Lowest energy at 3 flux quanta per cell in a square lattice with plane group p4

A spinless charge in the infinite plane has H = (−i∇ − A)² + V, with

V = C₁ + 0.3 C₂ + 0.2 C₃
C₁ = cos x cos y
C₂ = cos 2x + cos 2y
C₃ = cos(2x + y) + cos(x − 2y)

Lengths are in units of a/2π and energies of (2πħ/a)²/2m, for a square of side a. Reciprocal vectors G = (h, j) have integer entries, and |G|² = h² + j². The field B = curl A is uniform, and B times the cell's area is 2π × 3. Bound the bottom E₀ of the spectrum.

Bounds are rounded outwards (lower ones down, upper ones up) unless marked ≈, and the factors exp(−X/2) and √(1 − exp(−X)) below are rounded up. Percentages come from the printed numbers.

The cell's area is 4π², so B ≈ 0.4774648, and without V the Landau levels are (2n + 1)B. Term by term V ≥ −(1×1 + 0.3×2 + 0.2×2) = −2, and subdividing the cell proves V ≥ v = −0.881. Hence E₀ ≥ B + v ≥ −0.404. By the diamagnetic inequality, E₀ is also at least its value with no field, which plane waves put above −0.123. To mix the two, let K = (−i∇ − A)² ≥ B and write H = 0.7K + (0.3K + V). The bracket is at least the bottom of −0.3∇² + V, which plane waves put above −0.266. So E₀ ≥ 0.7B − 0.266 ≥ 0.068, better than either.

Let P project on the lowest Landau level. It turns a wave exp(iG·r) into exp(−X/2) times a unitary, with X = |G|²/2B. These are the waves of V and V²:

wave | G² | sum of coefficients' sizes ≤ | X | exp(−X/2) ≤
C₁ | 2 | 1 | 2.094 | 0.351
C₂ | 4 | 2 | 4.19 | 0.124
C₃ | 5 | 2 | 5.24 | 0.073
C₄ = cos x + cos y | 1 | 2 | 1.047 | 0.593
C₅ = cos(2x − y) + cos(x + 2y) | 5 | 2 | 5.24 | 0.073
C₆ = cos 2x cos 2y | 8 | 1 | 8.38 | 0.016
C₇ = cos 3x + cos 3y | 9 | 2 | 9.425 | 0.009
C₈ = cos(3x + y) + cos(x − 3y) | 10 | 2 | 10.5 | 0.006
C₉ = cos(3x − y) + cos(x + 3y) | 10 | 2 | 10.5 | 0.006
C₁₀ = cos(3x + 2y) + cos(2x − 3y) | 13 | 2 | 13.6 | 0.002
C₁₁ = cos(3x − 2y) + cos(2x + 3y) | 13 | 2 | 13.6 | 0.002
C₁₂ = cos 4x + cos 4y | 16 | 2 | 16.8 | 0.001
C₁₃ = cos(4x + y) + cos(x − 4y) | 17 | 2 | 17.8 | 0.001
C₁₄ = cos(4x + 2y) + cos(2x − 4y) | 20 | 2 | 20.9 | 0.001

So ‖PVP‖ ≤ 1×0.351 + 0.6×0.124 + 0.4×0.073 = 0.4546. Each wave leaks out of the level with amplitude √(1 − exp(−X)), so the squared coupling to higher levels is at most (1×0.937 + 0.6×0.993 + 0.4×0.998)² ≤ 3.733. It's also at most ‖PV²P‖, and
V² = 0.38 + 0.6 C₁ + 0.25 C₂ + 0.16 C₄ + 0.16 C₅ + 0.43 C₆ + 0.1 C₇ + 0.15 C₈ + 0.19 C₉ + 0.1 C₁₀ + 0.06 C₁₁ + 0.045 C₁₂ + 0.06 C₁₃ + 0.02 C₁₄
makes that at most 0.38 + 0.6×0.351 + 0.5×0.124 + 0.32×0.593 + 0.32×0.073 + 0.43×0.016 + 0.2×0.009 + 0.3×0.006 + 0.38×0.006 + 0.2×0.002 + 0.12×0.002 + 0.09×0.001 + 0.12×0.001 + 0.04×0.001 ≤ 0.880. The two blocks of H are at least B − 0.4546 ≥ 0.0228 and 3B + v ≥ 0.5513. The 2×2 matrix with that diagonal and squared coupling 0.88 gives E₀ ≥ −0.688, which is no improvement. From above, the level's Gaussian state damps each wave by exp(−X). Centred at (0, 1)π, where C₁ ≈ −1.00, C₂ ≈ 2.00 and C₃ ≈ 0, it gives E₀ ≤ 0.364.

The unitaries for (1, 0) and (0, 1) commute up to exp(±2πi × 1/3), so they reduce to 3×3 clock and shift matrices, times phases exp(iθ₁) and exp(iθ₂). Now let P keep N levels. At each θ, Ritz's method gives an upper bound. Any E < (2N + 1)B + v is a lower one if no eigenvalue falls below it on subtracting [PV²P − (PVP)²]/[(2N + 1)B + v − E] (Schur). The best state's energy is stationary in θ, so a grid of half-spacing δ misses it by at most ½Σ|V(G)|(|h| + |j|)²δ² ≈ 5.00δ², an allowance that the lower bounds include.

N | (2N + 1)B + v | E₀ ≥ | E₀ ≤ | width/(B − E₀) | allowance for θ | time
1 | 0.55 | −0.190 | 0.205 | 128% | 0.0019 | 1.7 s
2 | 1.51 | 0.081 | 0.205 | 40% | 0.0019 | 0.8 s
4 | 3.42 | 0.151 | 0.196 | 15% | 0.00021 | 1.4 s
8 | 7.24 | 0.16946 | 0.17012 | 0.21% | 2.3×10⁻⁵ | 2.3 s
20 | 18.70 | 0.169634 | 0.169662 | 0.0091% | 2.3×10⁻⁵ | 6.3 s

So 0.169634 ≤ E₀ ≤ 0.169662, and the lattice lowers the energy by between 0.307802 and 0.307831. The lowest level's upper bound alone finds 89% of the proved 0.307802. At other fields:

flux quanta | B | E₀ | B − E₀
0 | 0 | [−0.123, −0.122] | [0.122, 0.123]
2 | 0.3183 | [0.044, 0.045] | [0.273, 0.275]
3 | 0.4774648 | [0.169634, 0.169662] | [0.307802, 0.307831]
6 | 0.9549 | [0.571, 0.573] | [0.381, 0.384]